Quantum bond vibrations in a C₁₃H₁₁ skeleton with two six-membered rings

In a Su–Schrieffer–Heeger model without Coulomb terms, 13 π electrons in all, each of spin ½, move on 13 carbon atoms, bonded along 1–2–3–4–5–6–7–8–9–4, 6–13–12–11–10–7. The one-electron matrix h has −t on each of the 14 bonds, and each t is the coordinate of its own untruncated oscillator, with the potential (t − 1)²/κ and the quantum ω. In units of an unstrained bond's hopping, κ = 1 and ω = 0.1. Enclose the ground energy E, counted from the free oscillators' zero-point energy.

Bounds are rounded outwards (lower ones down, upper ones up), and both terms of a bond's energy are rounded so as to lower it. The tables' gaps come from the printed numbers.

At t = 1, det(x + h) = x(x − 1)(x + 1)(x² − 2)(x⁸ − 11x⁶ + 38x⁴ − 45x² + 13). The occupied Hückel levels are −2.346, −1.858, −1.414, −1.275, −1.000, −0.649, 0, the last singly, which before rounding give −17.083. A Lewis structure that doubles 2–3, 4–5, 6–13, 7–10, 8–9, 11–12, at t = 2, gives E ≤ −6·3 = −18.

At any geometry the electrons' energy is at least −tr|X|, with X = h − μ, and tr|X| ≤ tr(A + XA⁻¹X)/2 for every matrix A > 0. That is quadratic in the t's, so H lies above a set of softened harmonic oscillators. For μ = 0 and a diagonal A, each atom adds −A/2. A bond gains −ct², with c the mean of 1/A on its two atoms, and its ground energy is −c/(1 − κc) + (ω/2)(√(1 − κc) − 1).
A = 2.5, as in McClelland's bound, gives E ≥ −13·1.25 − 14(0.6667 + 0.0113) = −25.742. Better, take A = 1.9 on the one atom with one bond, 2.4 on the nine atoms with two bonds and 2.8 on the three atoms with three bonds:
one bond of type 1–2: c = 215/456, 1 − κc = 241/456, energy −0.8922 − 0.0137
five bonds of type 2–2: c = 5/12, 1 − κc = 7/12, energy −0.7143 − 0.0119
seven bonds of type 2–3: c = 65/168, 1 − κc = 103/168, energy −0.6311 − 0.0109
one bond of type 3–3: c = 5/14, 1 − κc = 9/14, energy −0.5556 − 0.01
So E ≥ −(1·1.9 + 9·2.4 + 3·2.8)/2 − 1·0.9059 − 5·0.7262 − 7·0.642 − 1·0.5656 = −25.5465.

From above, relaxing the bonds to t = 1 + κp, with p the bond order, moves the levels to −3.70, −2.97, −2.36, −2.09, −1.59, −1.20, 0, at an elastic cost of 5.384. From the unrounded levels, that determinant gives E ≤ −22.438, and mixing in states with one phonon and one electron–hole pair gives E ≤ −22.497 (30 ms). The tables give upper minus lower bound relative to the upper bound's gain over Hückel, here 5.414. The choice A = |X|, with μ at the Fermi level, makes the inequality exact at one geometry, but here μ lies on the half-filled level, so |X| is singular. The first two rows are worked above, and the last bound is a separate certificate with a full matrix A.
A | E ≥ | gap
a number | −25.742 | 60%
by number of bonds | −25.5465 | 56%
optimized (70 ms) | −22.955 | 8.5%

The optimized A leaves frequencies of 0.10, 0.31, 0.52, 0.56, 0.59, 0.63, 0.67, 0.69, 0.71, 0.75, 0.76, 0.77, 0.78, 0.80 times ω. Against the determinant it loses 0.517, 48% of that in the potential's minimum and 52% in zero-point energy, while the phonon admixture gains 0.059. Uncertified:
bonds | relaxed t | mean t in the lower bound
1–2 | 1.83 | 1.80
2–3 | 1.53 | 1.54
3–4 | 1.56 | 1.52
4–5 | 1.61 | 1.62
4–9 | 1.46 | 1.47
5–6 | 1.58 | 1.57
6–7 | 1.53 | 1.53
6–13 | 1.51 | 1.51
7–8 | 1.49 | 1.49
7–10 | 1.56 | 1.55
8–9 | 1.80 | 1.79
10–11 | 1.74 | 1.73
11–12 | 1.56 | 1.56
12–13 | 1.76 | 1.75

one change | range of relaxed t | E ≥, optimized A | E ≤ | gap
ω = 0.03 | as above | −22.765 | −22.456 | 5.8%
ω = 0.3 | as above | −23.466 | −22.601 | 16%
ω = 0.5 | as above | −23.934 | −22.689 | 22%
ω = 1 | as above | −25.004 | −22.866 | 37%
κ = 0.1 | 1.05 to 1.08 | −17.712 | −17.625 | 16%
κ = 0.2 | 1.10 to 1.16 | −18.303 | −18.166 | 13%
κ = 0.3 | 1.15 to 1.24 | −18.888 | −18.707 | 11%
κ = 1.2 | 1.54 to 2.01 | −24.122 | −23.582 | 8.3%
κ = 1.5 | 1.65 to 2.28 | −25.878 | −25.213 | 8.2%